One electron on the bare nuclei of H₂O₃S₂ (SMILES O=S(=O)(O)S)

The 7 nuclei of H₂O₃S₂ are fixed by this idealized Z-matrix, in bohr and degrees:
O1
S2 O1 2.75
O3 S2 2.75 O1 122
O4 S2 3.05 O1 108 O3 120
S5 S2 3.9 O1 108 O3 −125
H6 O4 1.85 S2 107 O1 −130
H7 S5 2.55 S2 95 O1 50
One nonrelativistic electron in ℝ³ has H = −½Δ − Σ Zᵢ/rᵢ in atomic units. We enclose the deepest levels of this ion, H₂O₃S₂⁵⁷⁺.

Bounds are rounded outwards (lower ones down, upper ones up). Percentages come from the printed numbers.

Near a nucleus Z, the other 6 attract by Φ + U₁ + U₂ + …, where the multipole Uₗ has the angular mean square (Mₗrˡ)²/(2l+1), so M₁ is the field. Its 1s level should be near e = −Z²/2 − Φ. Distances are shown rounded, but all sums use them unrounded.
S2: Φ = 2×8/2.75 + 8/3.05 + 16/3.9 + 1/4.003 + 1/4.84 ≈ 13.000, so e ≈ −141.000. The fields, 1.1 from O1, 1.1 from O3, 1.1 from S5, 0.86 from O4 and 2 more, combine to M₁ = 0.189; M₂ = 0.218 and M₃ = 0.329.
S5: Φ = 8/5.42 + 16/3.9 + 8/5.40 + 8/5.60 + 1/6.68 + 1/2.55 ≈ 9.030, so e ≈ −137.030. The fields, 1.1 from S2, 0.27 from O3, 0.27 from O1, 0.26 from O4 and 2 more, combine to M₁ = 1.76; M₂ = 0.339 and M₃ = 0.085.

Cutting space into disjoint balls and their exterior, with Neumann conditions, lowers every level. For a nucleus alone in a ball of radius d, the slopes of hydrogen's regular s and p solutions at Zd give floors, in units of Z²: S (d = 0.8) has its first two levels above −0.501×256 and −0.129×256; O (d = 0.6) has no level under −0.509×64; H (d = 0.5) has no level under −3.056. In S2's ball the others attract by at most Σ Z/(distance − 0.8) ≈ 2×8/1.95 + 8/2.25 + 16/3.1 + 1/3.20 + 1/4.04, which rounds up to 17.5. The exterior's potential is harmonic, so it is lowest on some ball's surface. For each ball, here are that attraction, the floors under its first two levels, and the floor under the potential on its surface.
ball | others | first | second | surface
O1 | 15.1 | −47.7 | – | −28.5
S2 | 17.5 | −145.8 | −50.6 | −37.5
O3 | 15.2 | −47.8 | – | −28.6
O4 | 14.7 | −47.3 | – | −28.1
S5 | 11.1 | −139.4 | −44.2 | −31.1
H6 (the worst H) | 16.8 | −19.9 | – | −18.8
So at most 2 levels lie under ρ = −50.6, set by S2's second level, and the ground energy is at least −145.8, against −1682 for the united atom. The balls tried give no ρ a full hartree above the 1s levels of O, so those aren't enclosed.

With that count, Temple's lower bound lies about σ²/(−50.6 − e) under the energy of a trial function with variance σ². A plain 1s has σ² ≈ M₁²/Z² + 9M₂²/2Z⁴ + 45M₃²/Z⁶. The factor 1 + Σ Uₗ(1/(lZ²) + r/((l+1)Z)), over l ≤ L, cancels those multipoles and gains about 9M₁²/4Z⁴ + 15M₂²/2Z⁶ + 525M₃²/8Z⁸.
S2: σ² ≈ 0.189²/256 + 0.218²/14564 + 0.329²/372827 ≈ 0.00014, and with every remainder bounded it is at most 0.00015, costing 0.00015/90.4 = 1.7×10⁻⁶. Polarizing gains 1.2×10⁻⁶ + 2.1×10⁻⁸ + 1.7×10⁻⁹, and leaves σ² ≤ 3.6×10⁻⁶, 3.0×10⁻⁷, 1.2×10⁻⁹ for L = 1, 2, 3.
S5: σ² ≈ 1.76²/256 + 0.339²/14564 + 0.085²/372827 ≈ 0.012, and with every remainder bounded it is at most 0.013, costing 0.013/86.4 = 0.00015. Polarizing gains 0.00011 + 5.1×10⁻⁸ + 1.1×10⁻¹⁰, and leaves σ² ≤ 9.0×10⁻⁶, 1.1×10⁻⁷, 8.1×10⁻⁸ for L = 1, 2, 3.

Lehmann's method treats the 2 functions together: if (H−λ)(H−ρ) is negative on the span of m of them, m levels lie between λ and ρ. Terms between sites are bounded by Cauchy–Schwarz. This and Ritz's upper bounds take 0.2 s of interval arithmetic. The table has each level's enclosure without polarization, its widths before rounding as L grows, and the best enclosure.
level | near | L=0 | widths at L=1, 2, 3 | best | width/Φ
1 | S2 | [−141.0000294, −141.0000277] | 4×10⁻⁸, 3×10⁻⁹, 2×10⁻¹¹ | [−141.000029015, −141.000029014] | 8×10⁻⁹%
2 | S5 | [−137.02993, −137.02978] | 1×10⁻⁷, 1×10⁻⁹, 8×10⁻¹⁰ | [−137.029890990, −137.029890988] | 2×10⁻⁸%

The S levels spread over at least 3.97, from S2 up to S5. To more digits S5's e is in [−137.0297850, −137.0297849], so level 2 lies between 0.000105 and 0.000107 below it. The balls' −145.8 was 3.4% too low.